A lower bound worked in full for nitrosomethane (CH₃NO) with C–N at 2.4 Å, (4e, 4o)

The model geometry is Cs, with these bond lengths in Å: C–N 1.44; N–O 1.21; C–H1, C–H2 1.09; C–H3 1.09. Angles: O–N–C 117°, H3–C–N 114°, H1–C–N 107°. Dihedrals: H1–C–N–O −123°, H3–C–N–O 0°. From there C–N is set to 2.4 Å, the pieces moving rigidly. H is the Coulomb Hamiltonian of 4 electrons in the 4 natural orbitals of a ¹A′ CASSCF/def2-SVP solution, with 10 inner orbitals (9 a′, 1 a″) kept full.

Orbitals (Cs labels; main atomic weights):
1 (a″): π(N–O); O 2p 59%, N 2p 41%
2 (a′): σ(C–N); N 2p 45%, C 2p 42%
3 (a′): σ*(C–N); C 2p 44%, N 2p 41%
4 (a″): π*(N–O); N 2p 58%, O 2p 41%

With E_pq = Σ_σ a†_pσ a_qσ, and leaving out the constant energy of the nuclei and inner orbitals, H = Σ h_pq E_pq + ½ Σ (pq|rs)(E_pq E_rs − δ_qr E_ps). The integrals below, rounded to whole millihartrees (mEh), define this finite model, whose lower bounds say nothing about the continuum. Those not related to them by permutation symmetry are zero.
h₁₁ = −1899, h₂₂ = −1461, h₃₃ = −1345, h₄₄ = −1600, h₁₄ = 36, h₂₃ = 304
(11|11) = 589, (22|22) = 433, (33|33) = 470, (44|44) = 633, (11|22) = 353, (11|33) = 360, (11|44) = 594, (22|33) = 445, (22|44) = 383, (33|44) = 394
(12|12) = 8, (13|13) = 8, (14|14) = 203, (23|23) = 187, (24|24) = 12, (34|34) = 13
(11|14) = 62, (11|23) = −146, (12|13) = −8, (12|24) = −6, (12|34) = 6, (13|24) = 6, (13|34) = −7, (14|22) = −58, (14|23) = 30, (14|33) = −64, (14|44) = 22, (22|23) = −16, (23|33) = −13, (23|44) = −166, (24|34) = −11

Enclose its lowest singlet energy E by a trial state and a certificate short enough to check.

Energy bounds are rounded outwards (lower ones down, upper ones up), and floors on eigenvalues and the certificate's constant are rounded down. Gaps come from the printed energies.

The determinant Φ with occupations |2200⟩ has E₀ = 2h₁₁ + 2h₂₂ + (11|11) + (22|22) + 4(11|22) − 2(12|12) = −4302. These orthogonal functions have its spin:
E₃₂²Φ/2, with coupling to Φ (23|23) = 187, lies −2h₂₂ + 2h₃₃ − (22|22) + (33|33) − 4(11|22) + 4(11|33) + 2(12|12) − 2(13|13) = 297 above it
E₄₁²Φ/2, with coupling to Φ (14|14) = 203, lies −2h₁₁ + 2h₄₄ − (11|11) + (44|44) − 4(11|22) + 4(22|44) + 2(12|12) − 2(24|24) = 754 above it
E₃₁²E₄₂²Φ/4, with coupling to Φ 0
On Φ and these, H − E₀ has the lower triangle [0; 187, 297; 203, 0, 754; 0, 203, 187, 1065]. The coefficients 1, −0.48, −0.25, 0.12 give E ≤ −4302 − 184.7358/1.3073 ≤ −4443.31. Full CI, which is numerically exact, gives E ≤ −4444.675, so the correlation energy E₀ − E is 142.675 mEh.

On 4 electrons, H is a sum over pairs of K = (h + h′)/3 + v, where h and h′ act on the pair's two electrons and v is their repulsion. A singlet has on average 3 singlet and 3 triplet pairs. Each costs at least K's lowest eigenvalue for its spin (the D condition). The normalized pair 11 has 2×(−1899)/3 + 589 = −677.0, and 12 has (−1899 − 1461)/3 + 353 ± 8. Here are K's blocks, as rounded lower triangles, each with a floor on its eigenvalues that was proved by exact elimination.
Singlet 11, 14, 22, 23, 33, 44: [−677.0; 104.7, −369.3; 8.0, −8.5, −541.0; −11.3, 12.0, 120.7, −303.3; 8.0, −9.9, 187.0, 124.9, −426.7; 203.0, 48.1, 12.0, −15.6, 13.0, −433.7] ≥ −803.1
Singlet 12, 13, 24, 34: [−759.0; −52.7, −713.3; −52.0, 36.0, −625.3; 36.0, −59.0, −75.7, −574.7] ≥ −798.0
Triplet 12, 13, 24, 34: [−775.0; −36.7, −729.3; 40.0, −24.0, −649.3; −24.0, 45.0, −53.7, −600.7] ≥ −799.8
Triplet 14: at least −775.4
Triplet 23: at least −677.4
So E ≥ −3×803.1 − 3×799.8 = −4808.7, a gap of 255% of the correlation energy.

Holes give the Q condition. The full shell has the Fock elements F₁₁ = −1899 + 589 + 2×353 − 8 + 2×360 − 8 + 2×594 − 203 = 1085, F₂₂ = −1461 + 433 + 2×353 − 8 + 2×445 − 187 + 2×383 − 12 = 1127, F₃₃ = −1345 + 470 + 2×360 − 8 + 2×445 − 187 + 2×394 − 13 = 1315, F₄₄ = −1600 + 633 + 2×594 − 203 + 2×383 − 12 + 2×394 − 13 = 1547, F₁₄ = −111 and F₂₃ = −330, and the energy tr(h + F) = −1231. Its 4 holes have −F for h and the same repulsion, and form 3 singlet and 3 triplet pairs.
Singlet 11, 14, 22, 23, 33, 44: [−134.3; 140.0, −80.3; 8.0, −8.5, −318.3; −11.3, 12.0, 132.9, −182.0; 8.0, −9.9, 187.0, 137.2, −406.7; 203.0, 83.4, 12.0, −15.6, 13.0, −398.3] ≥ −557.3
Singlet 12, 13, 24, 34: [−376.3; −44.0, −432.0; −27.0, 36.0, −496.3; 36.0, −34.0, −67.0, −547.0] ≥ −594.5
Triplet 12, 13, 24, 34: [−392.3; −28.0, −448.0; 15.0, −24.0, −520.3; −24.0, 20.0, −45.0, −573.0] ≥ −599.9
Triplet 14: at least −486.4
Triplet 23: −556.0
So E ≥ −1231 − 3×594.5 − 3×599.9 = −4814.2, a gap of 259%.

Subtracting squares first does better. Let γ_pq = ⟨E_pq⟩ and Γ_pq,rs = Σ_στ ⟨a†_pσ a†_qτ a_sτ a_rσ⟩ = Γ_qp,sr = Γ_rs,pq in a real state, so that ⟨H⟩ = Σ h_pq γ_pq + ½ Σ (pr|qs) Γ_pq,rs. ‖B‖² is ⟨B†B⟩ summed over any spin components, P†_pq = a†_p↑a†_q↓ + a†_q↑a†_p↓ (one term if p = q), and T†_pq creates a normalized triplet pair.
s₁ = ‖P†₁₁ + 0.61P†₁₄ + 0.24P†₄₄‖² = 1.8018 − 1.3721γ₁₁ − 0.4297γ₄₄ − 1.5128γ₁₄ + 0.5Γ₁₁,₁₁ + 0.3721Γ₁₄,₁₄ + 0.3721Γ₁₄,₄₁ + 0.0288Γ₄₄,₄₄ + 1.22Γ₁₁,₁₄ + 0.24Γ₁₁,₄₄ + 0.2928Γ₁₄,₄₄
s₂ = ‖E₁₄ + 0.28E₄₁ + 0.15E₂₃ + 0.14E₃₂‖² = 0.0784γ₁₁ + 0.0196γ₂₂ + 0.0225γ₃₃ + γ₄₄ + 1.0784Γ₁₄,₄₁ + 0.0421Γ₂₃,₃₂ + 0.56Γ₁₁,₄₄ + 0.364Γ₁₂,₄₃ + 0.3784Γ₁₃,₄₂ + 0.042Γ₂₂,₃₃
s₃ = ‖T†₁₄‖² = 3 − 1.5γ₁₁ − 1.5γ₄₄ + 0.5Γ₁₄,₁₄ − 0.5Γ₁₄,₄₁
s₄ = ‖P†₂₂ + 0.76P†₂₃ + 0.47P†₃₃‖² = 2.3761 − 1.5776γ₂₂ − 0.7985γ₃₃ − 2.2344γ₂₃ + 0.5Γ₂₂,₂₂ + 0.5776Γ₂₃,₂₃ + 0.5776Γ₂₃,₃₂ + 0.11045Γ₃₃,₃₃ + 1.52Γ₂₂,₂₃ + 0.47Γ₂₂,₃₃ + 0.7144Γ₂₃,₃₃
s₅ = ‖E₂₃ + 0.46E₃₂ − 0.21E₁₄ − 0.01E₄₁‖² = 0.0001γ₁₁ + 0.2116γ₂₂ + γ₃₃ + 0.0441γ₄₄ + 0.0442Γ₁₄,₄₁ + 1.2116Γ₂₃,₃₂ + 0.0042Γ₁₁,₄₄ − 0.2132Γ₁₂,₄₃ − 0.4292Γ₁₃,₄₂ + 0.92Γ₂₂,₃₃
s₆ = ‖E₁₃ − 0.74E₁₂ − 0.42E₂₁‖² = 0.1764γ₁₁ + 0.5476γ₂₂ + γ₃₃ − 1.48γ₂₃ + 0.724Γ₁₂,₂₁ + Γ₁₃,₃₁ + 0.6216Γ₁₁,₂₂ − 0.84Γ₁₁,₂₃ − 1.48Γ₁₂,₃₁
s₇ = ‖E₁₂ + 0.52E₁₃ − 0.5E₂₁‖² = 0.25γ₁₁ + γ₂₂ + 0.2704γ₃₃ + 1.04γ₂₃ + 1.25Γ₁₂,₂₁ + 0.2704Γ₁₃,₃₁ − Γ₁₁,₂₂ − 0.52Γ₁₁,₂₃ + 1.04Γ₁₂,₃₁

In ⟨H⟩ − 162.7s₁ − 170s₂ − 129.8s₃ − 110s₄ − 52s₅ − 11.4s₆ − 5s₇, these coefficients change:
constant: −1.8018×162.7 − 3×129.8 − 2.3761×110 ≥ −943.93
γ₁₁: −1899 + 1.3721×162.7 − 0.0784×170 + 1.5×129.8 − 0.0001×52 − 0.1764×11.4 − 0.25×5 ≈ −1497.65
γ₂₂: −1461 − 0.0196×170 + 1.5776×110 − 0.2116×52 − 0.5476×11.4 − 5 ≈ −1313.04
γ₃₃: −1345 − 0.0225×170 + 0.7985×110 − 52 − 11.4 − 0.2704×5 ≈ −1325.74
γ₄₄: −1600 + 0.4297×162.7 − 170 + 1.5×129.8 − 0.0441×52 ≈ −1507.68
γ₁₄: 72 + 1.5128×162.7 ≈ 318.13
γ₂₃: 608 + 2.2344×110 + 1.48×11.4 − 1.04×5 ≈ 865.46
Γ₁₁,₁₁: 294.5 − 0.5×162.7 = 213.15
Γ₁₂,₂₁: 8 − 0.724×11.4 − 1.25×5 ≈ −6.5
Γ₁₃,₃₁: 8 − 11.4 − 0.2704×5 ≈ −4.75
Γ₁₄,₁₄: 594 − 0.3721×162.7 − 0.5×129.8 ≈ 468.56
Γ₁₄,₄₁: 203 − 0.3721×162.7 − 1.0784×170 + 0.5×129.8 − 0.0442×52 ≈ 21.73
Γ₂₂,₂₂: 216.5 − 0.5×110 = 161.5
Γ₂₃,₂₃: 445 − 0.5776×110 ≈ 381.46
Γ₂₃,₃₂: 187 − 0.0421×170 − 0.5776×110 − 1.2116×52 ≈ 53.3
Γ₃₃,₃₃: 235 − 0.11045×110 ≈ 222.85
Γ₄₄,₄₄: 316.5 − 0.0288×162.7 ≈ 311.81
Γ₁₁,₁₄: 124 − 1.22×162.7 ≈ −74.49
Γ₁₁,₂₂: 8 − 0.6216×11.4 + 5 ≈ 5.91
Γ₁₁,₂₃: −16 + 0.84×11.4 + 0.52×5 ≈ −3.82
Γ₁₁,₄₄: 203 − 0.24×162.7 − 0.56×170 − 0.0042×52 ≈ 68.53
Γ₁₂,₃₁: −16 + 1.48×11.4 − 1.04×5 ≈ −4.33
Γ₁₂,₄₃: 60 − 0.364×170 + 0.2132×52 ≈ 9.21
Γ₁₃,₄₂: 60 − 0.3784×170 + 0.4292×52 ≈ 17.99
Γ₁₄,₄₄: 44 − 0.2928×162.7 ≈ −3.64
Γ₂₂,₂₃: −32 − 1.52×110 = −199.2
Γ₂₂,₃₃: 187 − 0.042×170 − 0.47×110 − 0.92×52 = 80.32
Γ₂₃,₃₃: −26 − 0.7144×110 ≈ −104.58
Sharing each, unrounded, among its equal moments gives new integrals, and a new K.
Singlet 11, 14, 22, 23, 33, 44: [−572.14; 22.31, −511.49; 5.91, −8.49, −552.36; −2.70, 12.00, 63.13, −444.83; 8.00, −9.90, 80.32, 130.04, −438.13; 68.53, 72.41, 12.00, −15.56, 13.00, −381.49] ≥ −594.34
Singlet 12, 13, 24, 34: [−590.40; −3.92, −585.88; −10.98, 15.00, −545.24; 10.60, −17.98, −32.76, −537.47] ≥ −593.26
Triplet 12, 13, 24, 34: [−577.39; 0.41, −576.38; −1.02, −3.00, −569.24; 1.40, 3.98, −10.76, −563.47] ≥ −577.56
Triplet 14: at least −554.96
Triplet 23: at least −551.44
So E ≥ −943.93 − 3×594.34 − 3×577.56 = −4459.63, a gap of 10%, and with the short trial state −4459.63 ≤ E ≤ −4443.31.

What each square buys, with the weights optimized afresh each time:
square | E ≥ with those up to it | E ≥ with all but it
s₁ | −4756 | −4662
s₂ | −4651 | −4637.8
s₃ | −4622.2 | −4628.8
s₄ | −4509.3 | −4622.2
s₅ | −4481.3 | −4489.9
s₆ | −4470.8 | −4481.3
s₇ | −4459.4 | −4470.8

A semidefinite program over all squares of aa, a†a† and a†a (DQG) certifies −4446.87 (a gap of 1.5%, in 0.02 s). Adding T1 and T2′, the sums of two squares of cubic operators whose three-electron terms cancel, gives −4444.715 (a gap of 0.028%, in 0.04 s).